The double occupancy of H in HSiAs from density matrices under an energy cap

HSiAs is linear, in the order H–Si–As along z. It has Si–H = 1.49 Å and Si–As = 2.06 Å. Ĥ is the Coulomb Hamiltonian of 10 electrons (38 more are frozen) in 9 orbitals: 10σ² 11σ² 12σ² 5π⁴ of Hartree–Fock (RHF) in cc-pVDZ, and the 4 virtual combinations closest to the STO-3G space. Its rounded integrals define a finite-basis problem, not the continuum one. Energies are in mEh, with totals counted from E(RHF) = −2523.616 Eh. The Fock levels are 10σ −795 (60% on As), 11σ −636 (42% on Si), 12σ −418 (61% on As), 5π −309 (61% on As), 6π 138 (61% on Si), 13σ 180 and 14σ 626 (57% on Si). Percentages are uncertified weights of orbitals on atoms and, below, of vectors in excitations i → a of the RHF determinant (only the largest are listed).

ψ is the lowest of 1436 ¹A₁ states (in C₂v), and A is the double occupancy of H, n↑n↓ in its atomic 1s orbital. Operators are projected on these states. Atomic orbitals are the valence STO-3G functions, projected on the active orbitals and Löwdin-orthogonalized. Enclose ⟨A⟩ in ψ by semidefinite programs over the 570 elements of the one- and two-electron density matrices, given the electron number N, the spin S and an upper bound U on the energy. Bounds are rounded outwards. Widths are taken from the printed bounds; other table entries, intermediate steps and diagnostics use unrounded values.

On the ¹A₁ states, verified factorizations give A₋ = 0 ≤ A ≤ A₊ = 1. Every state has ⟨O†O⟩ ≥ 0 for O ~ aa (D), a†a† (Q) and a†a (G), and ⟨O†O + OO†⟩ ≥ 0 for aaa (T1) and a†aa (T2). For O ~ a†a that keep its spin and spatial symmetry, the eigenstate ψ also obeys 12 Brillouin equations ⟨[Ĥ, O]⟩ = 0 (B) and, being the lowest, stability, ⟨[O†, [Ĥ, O]]⟩ ≥ 0 (St). So ⟨A⟩ lies between the extremes of A over all density matrices that pass these tests and have ⟨Ĥ⟩ ≤ U; no gap is needed. With U = −95.37, from full CI, verified dual solutions give these intervals, whose widths are in units of 0.0542, the distance from RHF's 0.2922 to the uncertified true 0.2380:
conditions | largest block | seconds | energy ≥ | ⟨A⟩ | width
D and occupations ≤ 2 | 21 | 0.75 | −3764 | [A₋, 3.01] | 56
DQ | 21 | 1.1 | −657 | [A₋, 1.09] | 20
DQG | 33 | 2.6 | −113 | [0.11, 0.37] | 4.8
DQG + B | 33 | 2.6 | −113 | [0.16, 0.30] | 2.6
DQG + T1 + T2 | 245 | 110 | −96.29 | [0.208, 0.268] | 1.1
DQG + T1 + T2 + B | 245 | 110 | −96.29 | [0.222, 0.253] | 0.57

B removes 46% of the DQG width. It cannot raise the energy bound, since the relaxed set is closed under orbital rotations. T1 and T2 take the distance from that bound to U from 17.63 to 0.92, for which a square-root law predicts a width of 0.26×√(0.92/17.63) ≈ 0.059; it is 0.06. Keeping occupations between 0 and 2, DQG + B gives [0.15, 0.30] without D, [0.13, 0.33] without Q and [A₋, 1.06] without G.

On states of this N and S, with the squares O†O sorted by O's spin, the DQG certificates read, with rounded multipliers, A − 0.11 ⪰ 0.00285(U − Ĥ) + squares, whose mean in ψ includes 34% from singlet G, 27% from singlet D and 18% from singlet Q; and 0.37 − A ⪰ 0.00420(U − Ĥ) + squares, whose mean in ψ includes 45% from singlet G, 25% from triplet G and 22% from singlet Q. DQG's extreme one-electron density matrices (uncertified) differ most in:
element | at the minimum | in ψ | at the maximum
11σ–13σ | 0.158 | 0.023 | −0.094
12σ–13σ | 0.082 | 0.006 | −0.108
11σ–14σ | −0.052 | 0.009 | 0.086
10σ–13σ | −0.014 | 0.021 | 0.055
The minimum has |⟨[Ĥ, O]⟩| = 180 for the rotation of 11σ into 13σ, and a violated doublet T2 condition, led by a†(11σ) a(11σ) a(6π). The maximum has |⟨[Ĥ, O]⟩| = 180 for the rotation of 11σ into 13σ, and a violated doublet T2 condition, led by a†(5π) a(5π) a(6π).

Looser caps give these intervals, beside the extremes over genuine states under the same cap:
cap U | all ¹A₁ states (uncertified) | DQG | DQG + B | DQG + B + St
none | – | [A₋, A₊] | [A₋, A₊] | [A₋, A₊]
0 (RHF) | [0.02, 0.58] | [0.01, 0.61] | [0.07, 0.41] | [0.07, 0.38]
−86.5 (CISD) | [0.15, 0.33] | [0.09, 0.40] | [0.15, 0.31] | [0.15, 0.31]
−95.37 (full CI) | [0.2363, 0.2397] | [0.11, 0.37] | [0.16, 0.30] | [0.16, 0.30]

Under the RHF cap, DQG + B gives a narrower interval than perfect knowledge of which density matrices belong to states would. The RHF value, 0.2922, is first excluded by DQG + T1 + T2, and DQG + T1 + T2 + B proves that correlation in this space lowers ⟨A⟩ by 0.039 to 0.071.